H₄³⁺ as an irregular planar cluster, lowest π state: a lower bound from the local energy of a combination of Slater functions

An electron moves around these fixed nuclei, with positions (x, y, z) in bohr:
  1: charge 1 at (2.2, 3.4, 0)
  2: charge 1 at (−2.9, 2.5, 0)
  3: charge 1 at (3.8, −2.7, 0)
  4: charge 1 at (−3.1, −3.3, 0)
E is the lowest level that is odd in z. In atomic units, without the constant repulsion between the nuclei, H = −∇²/2 + V, where V is the sum over the nuclei of −(charge)/(distance from the nucleus). The lowest such state is χ = z times a positive function, as it has no nodes beyond those that its symmetry forces. Since ∇²χ = 0, ∇²(χf) = χΔf, where Δf = ∇²f + 2∇χ·∇f/χ.
A variational calculation with many Gaussians gives E ≈ −0.6128 (computed). The task is to prove a lower bound without a basis set.

Terms that are alike share a coefficient, and are written as sums:
  Σ is over all the nuclei
  Σ_A is over nucleus 1
  Σ_B is over nucleus 2
  Σ_C is over nucleus 3
  Σ_D is over nucleus 4
  Σ_K is over the pair (1, 2), 5.2 apart
  Σ_L is over the pair (2, 4), 5.8 apart
  Σ_M is over the pair (1, 3), 6.3 apart
  Σ_N is over the pair (3, 4), 6.9 apart
  Σ_O is over the pair (2, 3), 8.5 apart
  Σ_T is over the triple (1, 2, 3)
  Σ_U is over the triple (2, 3, 4)
Inside a sum, a, b and d are the electron's distances from the first, second and third nucleus. So |∇a| = 1 and Δa = 4/a, and c = ∇a·∇b is the cosine of the angle between the directions to the two nuclei. Also r² = x² + y² + z².

For a positive function P, which may have cusps but no kink across a surface, the local energy of φ = χP is
  W = Hφ/φ = V − ΔP/(2P).
For any state ψ of this symmetry, integration by parts gives ⟨ψ|H − W|ψ⟩ = ∫|∇ψ − ψ∇φ/φ|²/2 ≥ 0, so E ≥ inf W (Barta's inequality). If P is a linear combination of fixed functions, W ≥ a given bound is one linear constraint on the coefficients for each point, so the best bound comes from linear programs, and needs no integrals. Only a few constraints are active. Adding a multiple of f to P changes W at the rate ((V − W)f − Δf/2)/P. The sum of these rates, weighted by the active constraints' Lagrange multipliers, is the rate at which the best bound starts to change, so it gives the coefficient's sign. The exception is an f that outgrows P far away, as a negative coefficient would then make P negative. Limits are for ε → 0⁺. Where W diverges, the constraint is that its leading coefficient is not negative, and the rates are those of that coefficient. The rates use the printed coefficients. Multipliers and optimized values are only computed. The multipliers add up to 1, apart from those where W diverges, and negligible ones are left out. “Proved” means that P > 0 and W ≥ the bound were verified for all configurations by interval arithmetic on boxes, with 1/r as a coordinate far away, and with each pole bounded through its coefficient. Proved bounds are rounded down, and the gaps and their percentages come from the bounds and E as printed.

Far away, W tends to −k²/2 if P falls off as exp(−kr), so the bound can only approach E if k ≤ √(−2E) ≈ 1.11. Start with equal orbitals on all the nuclei, P = Σ(exp(−a)). At a nucleus, W has a pole with coefficient 2/P minus the charge. For one nucleus of each kind:
  nucleus 1: P ≈ 1.008, coefficient 0.984
  nucleus 2: P ≈ 1.009, coefficient 0.982
  nucleus 3: P ≈ 1.003, coefficient 0.994
  nucleus 4: P ≈ 1.004, coefficient 0.992
No pole is negative, and E ≥ −0.97 is proved, which leaves a gap of 0.36 to the computed E. W is lowest at (0.1, −0.3, 0), 4.1 from nucleus 2, which is constraint (1).

Each new term comes from a scan of simple ones, with exponents and constants sized from the variational calculation. Every candidate in turn is added, with all the coefficients roughly optimized, and is set aside if that fails or makes them very large. One of the rest is picked by how close its bound comes to the computed E, with a penalty for a long formula. The other candidates shown are sampled afterwards, favouring those that gain, but leaving out any that beat it or nearly tie. Pairs of the candidates shown are tried too, though some may be skipped. A pair is kept only if it looks clearly better than those tried that include the term picked and have no tiny coefficient. The search also tries dropping a term that it added earlier. These tries are reported only when they are adopted.

Round 1. About 190 candidates are tried for a term βf, including these:
  f = Σ_L((a + b) exp(−0.5a − 0.5b)), Δf = Σ_L((4/a + 4/b − 6 − 2a/b − 2b/a + 0.5a + 0.5b − 2c + 0.5ac + 0.5bc) exp(−0.5a − 0.5b)). It outgrows P far away, so β ≥ 0.
  f = Σ_M((a + b) exp(−0.5a − 0.5b)), Δf = Σ_M((4/a + 4/b − 6 − 2a/b − 2b/a + 0.5a + 0.5b − 2c + 0.5ac + 0.5bc) exp(−0.5a − 0.5b)). It outgrows P far away, so β ≥ 0.
  f = Σ_K(exp(−0.5a − 0.5b)/(a + b)), Δf = Σ_K((−2/(a(a + b)) − 2/(b(a + b)) + 0.5(1 + c)/(a + b) − 4/(a(a + b)²) − 4/(b(a + b)²) + 2(1 + c)/(a + b)² + 4(1 + c)/(a + b)³) exp(−0.5a − 0.5b)).
  f = Σ_O(exp(−0.5a − 0.5b)), Δf = Σ_O((−2/a − 2/b + 0.5 + 0.5c) exp(−0.5a − 0.5b)).
With all the coefficients optimized again:
  f | rate at (1) | best β | bound
  Σ_L((a + b) exp(−0.5a − 0.5b)) | 0.55 | 1.1 | −0.88
  Σ_M((a + b) exp(−0.5a − 0.5b)) | 0.54 | 1.0 | −0.89
  Σ_K(exp(−0.5a − 0.5b)/(a + b)) | 0.0044 | 23 | −0.94
  Σ_O(exp(−0.5a − 0.5b)) | 0.13 | 27 | −0.76
Keep Σ_O(exp(−0.5a − 0.5b)), so that P = Σ(exp(−a)) + β Σ_O(exp(−0.5a − 0.5b)).
With β = 20, E ≥ −0.756 is proved, which leaves a gap of 0.14.
At the optimum, the active constraint is:
  (1) (−3.7, −0.67, 0), 2.7 from nucleus 4: multiplier 1

Round 2. About 190 candidates are tried for a term γf, including these:
  f = z² exp(−√(10 + r²))/(10 + r²), Δf = (6/(10 + r²) − 9z²/((10 + r²)√(10 + r²)) − 18z²/(10 + r²)² + r²z²/(10 + r²)² + 5r²z²/((10 + r²)²√(10 + r²)) + 8r²z²/(10 + r²)³) exp(−√(10 + r²)).
  f = Σ_D(exp(−1.5a)), Δf = Σ_D((2.25 − 6/a) exp(−1.5a)).
  f = z² exp(−1.5√(10 + r²)), Δf = (6 + 2.25r²z²/(10 + r²) + 1.5r²z²/((10 + r²)√(10 + r²)) − 13.5z²/√(10 + r²)) exp(−1.5√(10 + r²)).
  f = Σ_D(exp(−3a)), Δf = Σ_D((9 − 12/a) exp(−3a)).
  f = Σ_K(exp(−0.8a − 0.2b)), Δf = Σ_K((−3.2/a − 0.8/b + 0.04(17 + 8c)) exp(−0.8a − 0.2b)).
With all the coefficients optimized again:
  f | rate at (1) | best γ | bound
  z² exp(−√(10 + r²))/(10 + r²) | −0.0049 | −9.6 | −0.733
  Σ_D(exp(−1.5a)) | −0.019 | −0.48 | −0.754
  z² exp(−1.5√(10 + r²)) | −0.010 | −4.3 | −0.735
  Σ_D(exp(−3a)) | −0.0040 | no gain (meaning under about 1% of what is left to gain)
  Σ_K(exp(−0.8a − 0.2b)) | −0.0027 | no gain
Keep z² exp(−√(10 + r²))/(10 + r²), so that P = Σ(exp(−a)) + β Σ_O(exp(−0.5a − 0.5b)) + γz² exp(−√(10 + r²))/(10 + r²).
With γ = −10 and β = 40, E ≥ −0.735 is proved, which leaves a gap of 0.12.

Round 3. About 190 candidates are tried for a term δf, including these:
  f = Σ_T(exp(−0.34a − 0.34b − 0.34d)).
  f = Σ_D(exp(−a)/(10 + a)), Δf = Σ_D((−4/(a(10 + a)) + 1/(10 + a) − 4/(a(10 + a)²) + 2/(10 + a)² + 2/(10 + a)³) exp(−a)).
  f = Σ_D(exp(−a)), Δf = Σ_D((1 − 4/a) exp(−a)).
  f = Σ_O((a − b) exp(−a)), Δf = Σ_O((4/a − 4/b − 6 + 4b/a + a − b + 2c) exp(−a)).
With all the coefficients optimized again:
  f | best δ | bound
  Σ_T(exp(−0.34a − 0.34b − 0.34d)) | 0.94 | −0.729
  Σ_D(exp(−a)/(10 + a)) | no gain
  Σ_D(exp(−a)) | no gain
  Σ_O((a − b) exp(−a)) | 0.083 | −0.719
Keep Σ_O((a − b) exp(−a)), so that P = Σ(exp(−a)) + β Σ_O(exp(−0.5a − 0.5b)) + γz² exp(−√(10 + r²))/(10 + r²) + δ Σ_O((a − b) exp(−a)).
With δ = 0.08, γ = −7 and β = 30, E ≥ −0.721 is proved, which leaves a gap of 0.11.

Round 4. So far k = 1. Try other values in P = Σ(exp(−ka)) + β Σ_O(exp(−0.5ka − 0.5kb)) + γz² exp(−k√(10 + r²))/(10 + r²) + δ Σ_O((a − b) exp(−ka)), optimizing the coefficients for each:
  k = 0.79: −0.718
  k = 0.88: −0.709
  k = 0.96: −0.712
  k = 1: −0.719
  k = 1.1: −0.762
Keep k = 0.88, so that P = Σ(exp(−0.88a)) + β Σ_O(exp(−0.44a − 0.44b)) + γz² exp(−0.88√(10 + r²))/(10 + r²) + δ Σ_O((a − b) exp(−0.88a)).
With δ = 0.08, γ = −4 and β = 15, E ≥ −0.711 is proved, which leaves a gap of 0.098.

Round 5. About 190 candidates are tried for a term ηf, including these:
  f = Σ_M(exp(−0.75a − 0.75b)), Δf = Σ_M((−3/a − 3/b + 1.125 + 1.125c) exp(−0.75a − 0.75b)).
  f = Σ_U(abd exp(−0.3a − 0.3b − 0.3d)).
  f = Σ_L((b − a) exp(−0.88b)), Δf = Σ_L((−4/a + 4/b − 3.52(b − a)/b + 1.76(c − 1) + 0.7744(b − a)) exp(−0.88b)).
  f = Σ_B(a exp(−0.88a)), Δf = Σ_B((4/a − 5.28 + 0.7744a) exp(−0.88a)). It outgrows P far away, so η ≥ 0.
  f = Σ_A(a exp(−0.88a)), Δf = Σ_A((4/a − 5.28 + 0.7744a) exp(−0.88a)). It outgrows P far away, so η ≥ 0.
  f = Σ_K((a − b)² exp(−0.44a − 0.44b)), Δf = Σ_K((8(a − b)/a − 1.76(a − b)²/a − 8(a − b)/b − 1.76(a − b)²/b + 4(1 − c) + 0.3872(1 + c)(a − b)²) exp(−0.44a − 0.44b)).
With all the coefficients optimized again:
  f | best η | bound
  Σ_M(exp(−0.75a − 0.75b)) | −1.7 | −0.708
  Σ_U(abd exp(−0.3a − 0.3b − 0.3d)) | no gain
  Σ_L((b − a) exp(−0.88b)) | no gain
  Σ_B(a exp(−0.88a)) | no gain
  Σ_A(a exp(−0.88a)) | 0.28 | −0.703
  Σ_K((a − b)² exp(−0.44a − 0.44b)) | −0.018 | −0.700
Keep Σ_K((a − b)² exp(−0.44a − 0.44b)), so that P = Σ(exp(−0.88a)) + β Σ_O(exp(−0.44a − 0.44b)) + γz² exp(−0.88√(10 + r²))/(10 + r²) + δ Σ_O((a − b) exp(−0.88a)) + η Σ_K((a − b)² exp(−0.44a − 0.44b)).
With η = −0.02, δ = 0.07, γ = −5 and β = 19, E ≥ −0.702 is proved, which leaves a gap of 0.089.

Round 6. About 190 candidates are tried for a term ζf, including these:
  f = Σ_D(a exp(−0.88a)), Δf = Σ_D((4/a − 5.28 + 0.7744a) exp(−0.88a)). It outgrows P far away, so ζ ≥ 0.
  f = Σ_N((a + b) exp(−0.44a − 0.44b)), Δf = Σ_N((4/a − 1.76(a + b)/a + 4/b − 1.76(a + b)/b − 1.76(1 + c) + 0.3872(1 + c)(a + b)) exp(−0.44a − 0.44b)). It outgrows P far away, so ζ ≥ 0.
  f = Σ_K(exp(−0.704a − 0.176b)), Δf = Σ_K((−2.816/a − 0.704/b + 0.030976(17 + 8c)) exp(−0.704a − 0.176b)).
  f = Σ_L((a − b)² exp(−0.44a − 0.44b)), Δf = Σ_L((8(a − b)/a − 1.76(a − b)²/a − 8(a − b)/b − 1.76(a − b)²/b + 4(1 − c) + 0.3872(1 + c)(a − b)²) exp(−0.44a − 0.44b)).
  f = y exp(−0.88√(30 + r²))/(30 + r²), Δf = (−6.16y/((30 + r²)√(30 + r²)) − 14y/(30 + r²)² + 0.7744r²y/(30 + r²)² + 4.4r²y/((30 + r²)²√(30 + r²)) + 8r²y/(30 + r²)³) exp(−0.88√(30 + r²)).
  f = y exp(−0.88√(10 + r²))/(10 + r²), Δf = (−6.16y/((10 + r²)√(10 + r²)) − 14y/(10 + r²)² + 0.7744r²y/(10 + r²)² + 4.4r²y/((10 + r²)²√(10 + r²)) + 8r²y/(10 + r²)³) exp(−0.88√(10 + r²)).
  f = Σ_C(exp(−0.88a)/(10 + a)), Δf = Σ_C((−3.52/(a(10 + a)) + 0.7744/(10 + a) − 4/(a(10 + a)²) + 1.76/(10 + a)² + 2/(10 + a)³) exp(−0.88a)).
With all the coefficients optimized again:
  f | best ζ | bound
  Σ_D(a exp(−0.88a)) | 0.24 | −0.693
  Σ_N((a + b) exp(−0.44a − 0.44b)) | no gain
  Σ_K(exp(−0.704a − 0.176b)) | no gain
  Σ_L((a − b)² exp(−0.44a − 0.44b)) | −0.076 | −0.683
  y exp(−0.88√(30 + r²))/(30 + r²) | −88 | −0.699
  y exp(−0.88√(10 + r²))/(10 + r²) | no gain
  Σ_C(exp(−0.88a)/(10 + a)) | −7.3 | −0.698
Keep Σ_L((a − b)² exp(−0.44a − 0.44b)), so that P = Σ(exp(−0.88a)) + β Σ_O(exp(−0.44a − 0.44b)) + γz² exp(−0.88√(10 + r²))/(10 + r²) + δ Σ_O((a − b) exp(−0.88a)) + η Σ_K((a − b)² exp(−0.44a − 0.44b)) + ζ Σ_L((a − b)² exp(−0.44a − 0.44b)).
With ζ = −0.08, η = −0.04, δ = 0.04, γ = −3 and β = 13, E ≥ −0.685 is proved, which leaves a gap of 0.072.

In all, P = Σ(exp(−0.88a)) + 13 Σ_O(exp(−0.44a − 0.44b)) − 3z² exp(−0.88√(10 + r²))/(10 + r²) + 0.04 Σ_O((a − b) exp(−0.88a)) − 0.04 Σ_K((a − b)² exp(−0.44a − 0.44b)) − 0.08 Σ_L((a − b)² exp(−0.44a − 0.44b))
gives E ≥ −0.685. The gap is 12% of the binding energy, −E.